Anticommuting sets for a multi-spin Ising model in a transverse field on an infinite ladder with crossed diagonals

Each site has a spin ½ with Pauli matrices X, Y, Z, and a string is a product of these. H is the sum of h over all shifts of the site numbers by multiples of 2. Enclose the ground-state energy per cell, e₀, for
  (a) h = −4Z₁Z₂Z₃ − 4Z₁Z₂Z₄ − 4Z₁Z₃Z₄ − 4Z₂Z₃Z₄ − X₁ − X₂
  (b) h = −2Z₁Z₂Z₃ − 2Z₁Z₂Z₄ − 2Z₁Z₃Z₄ − 2Z₂Z₃Z₄ − 3X₁ − 3X₂
  (c) h = Z₁Z₂Z₃ + Z₁Z₂Z₄ + 2Z₁Z₃Z₄ + 2Z₂Z₃Z₄ − 3X₁ − 3X₂

Bounds are rounded outwards (lower ones down, upper ones up). Percentages come from the rounded numbers as printed.

(a) Giving each term its own lowest eigenvalue, e₀ ≥ −18. After averaging the state over shifts, a string and its shifts have the same mean. These terms anticommute:
  Z₁Z₂Z₃ with X₁, X₂, X₃
  Z₁Z₂Z₄ with X₁, X₂, X₄
  Z₁Z₃Z₄ with X₁, X₃, X₄
  Z₂Z₃Z₄ with X₂, X₃, X₄
A sum Σ aP of mutually anticommuting strings squares to Σ a², so it is at least −√(Σ a²). Splitting the terms into such groups,
  −X₁ − 4Z₁Z₂Z₃ ≥ −√(1 + 16) = −√17
  −X₂ − 4Z₁Z₂Z₄ ≥ −√(1 + 16) = −√17
  −4Z₁Z₃Z₄ − 4Z₂Z₃Z₄ ≥ −8 (term by term)
and e₀ ≥ −8 − 2√17 ≥ −16.2463.

Putting a = ⟨P⟩ gives Σ⟨P⟩² ≤ 1 on any such set. These inequalities can be added with weights, even where the sets overlap. The weighted sets
  1 × {Z₁Z₂Z₃, X₁}
  1 × {Z₁Z₂Z₄, X₂}
  1 × {Z₁Z₃Z₄, X₁}
  1 × {Z₂Z₃Z₄, X₂}
add up to ⟨Z₁Z₂Z₃⟩² + ⟨Z₁Z₂Z₄⟩² + ⟨Z₁Z₃Z₄⟩² + ⟨Z₂Z₃Z₄⟩² + 2⟨X₁⟩² + 2⟨X₂⟩² ≤ 4. By Cauchy–Schwarz, with each squared coupling divided by its coefficient in that sum,
  ⟨h⟩² ≤ 4·(16 + 16 + 16 + 16 + 1/2 + 1/2) = 260,
so e₀ ≥ −2√65 ≥ −16.1246.

For an upper bound, take the uniform mixture with Z₁Z₂Z₃ = Z₁Z₂Z₄ = 1, repeated every two sites. Only products of the fixed strings have nonzero means, so ⟨Z₁Z₃Z₄⟩ = ⟨Z₂Z₃Z₄⟩ = 1, ⟨X₁⟩ = ⟨X₂⟩ = 0. This gives ⟨h⟩ = −4 − 4 − 4 − 4 = −16.

Hence −16.1246 ≤ e₀ ≤ −16, a gap of 0.78% of the trial energy's depth below the spectrum's mean (at 0). A ring of 12 sites gives −16.042 (uncertified).

(b) Term by term, e₀ ≥ −14. Grouping the terms,
  −3X₁ − 2Z₁Z₂Z₃ ≥ −√(9 + 4) = −√13
  −3X₂ − 2Z₁Z₂Z₄ ≥ −√(9 + 4) = −√13
  −2Z₁Z₃Z₄ − 2Z₂Z₃Z₄ ≥ −4 (term by term)
and e₀ ≥ −4 − 2√13 ≥ −11.2112.

The weighted sets
  1 × {Z₁Z₂Z₃, X₁}
  1 × {Z₁Z₂Z₄, X₂}
  1 × {Z₁Z₃Z₄, X₁}
  1 × {Z₂Z₃Z₄, X₂}
add up to ⟨Z₁Z₂Z₃⟩² + ⟨Z₁Z₂Z₄⟩² + ⟨Z₁Z₃Z₄⟩² + ⟨Z₂Z₃Z₄⟩² + 2⟨X₁⟩² + 2⟨X₂⟩² ≤ 4. By Cauchy–Schwarz,
  ⟨h⟩² ≤ 4·(4 + 4 + 4 + 4 + 9/2 + 9/2) = 100,
so e₀ ≥ −10.

For an upper bound, take the state (unnormalized, with Z = 1 on ↑), repeated every two sites:
  7|↑↑⟩ + |↑↓⟩ + |↓↑⟩ on sites 2 and 3, with ⟨X₂⟩ = ⟨X₃⟩ = 14/51, ⟨Z₂⟩ = ⟨Z₃⟩ = 49/51, ⟨Z₂Z₃⟩ = 47/51
A term's mean is the product of its parts' means in the blocks. This gives ⟨h⟩ = −2·(49/51)·(47/51) − 2·(49/51)·(49/51)·(49/51) − 2·(49/51)·(49/51)·(49/51) − 2·(47/51)·(49/51) − 3·(14/51) − 3·(14/51) ≤ −8.7363.

Hence −10 ≤ e₀ ≤ −8.7363, a gap of 14% of the trial energy's depth below the spectrum's mean (at 0). A ring of 12 sites gives −8.792.

(c) Term by term, e₀ ≥ −12. Grouping the terms,
  −3X₁ + 2Z₁Z₃Z₄ ≥ −√(9 + 4) = −√13
  −3X₂ + 2Z₂Z₃Z₄ ≥ −√(9 + 4) = −√13
  Z₁Z₂Z₃ + Z₁Z₂Z₄ ≥ −2 (term by term)
and e₀ ≥ −2 − 2√13 ≥ −9.2112.

The weighted sets
  1 × {Z₁Z₂Z₃, X₁}
  1 × {Z₁Z₂Z₄, X₂}
  2 × {Z₁Z₃Z₄, X₁}
  2 × {Z₂Z₃Z₄, X₂}
add up to ⟨Z₁Z₂Z₃⟩² + ⟨Z₁Z₂Z₄⟩² + 2⟨Z₁Z₃Z₄⟩² + 2⟨Z₂Z₃Z₄⟩² + 3⟨X₁⟩² + 3⟨X₂⟩² ≤ 6. By Cauchy–Schwarz,
  ⟨h⟩² ≤ 6·(1 + 1 + 4/2 + 4/2 + 9/3 + 9/3) = 72,
so e₀ ≥ −6√2 ≥ −8.4853.

For an upper bound, take these blocks side by side, repeated every four sites:
  |↑↑⟩ + |↑↓⟩ + |↓↑⟩ + 6|↓↓⟩ on sites 1 and 2, with ⟨X₁⟩ = ⟨X₂⟩ = 14/39, ⟨Z₁⟩ = ⟨Z₂⟩ = −35/39, ⟨Z₁Z₂⟩ = 35/39
  |↑↑⟩ + |↑↓⟩ + |↓↑⟩ + 6|↓↓⟩ on sites 3 and 4, with ⟨X₃⟩ = ⟨X₄⟩ = 14/39, ⟨Z₃⟩ = ⟨Z₄⟩ = −35/39, ⟨Z₃Z₄⟩ = 35/39
The terms of h and of its shift by 2 give e₀ ≤ [(35/39)·(−35/39) + (35/39)·(−35/39) + 2·(−35/39)·(35/39) + 2·(−35/39)·(35/39) − 3·(14/39) − 3·(14/39) + (35/39)·(−35/39) + (35/39)·(−35/39) + 2·(−35/39)·(35/39) + 2·(−35/39)·(35/39) − 3·(14/39) − 3·(14/39)]/2 = −3542/507 ≤ −6.9861.

Hence −8.4853 ≤ e₀ ≤ −6.9861, a gap of 21% of the trial energy's depth below the spectrum's mean (at 0). A ring of 12 sites gives −7.128.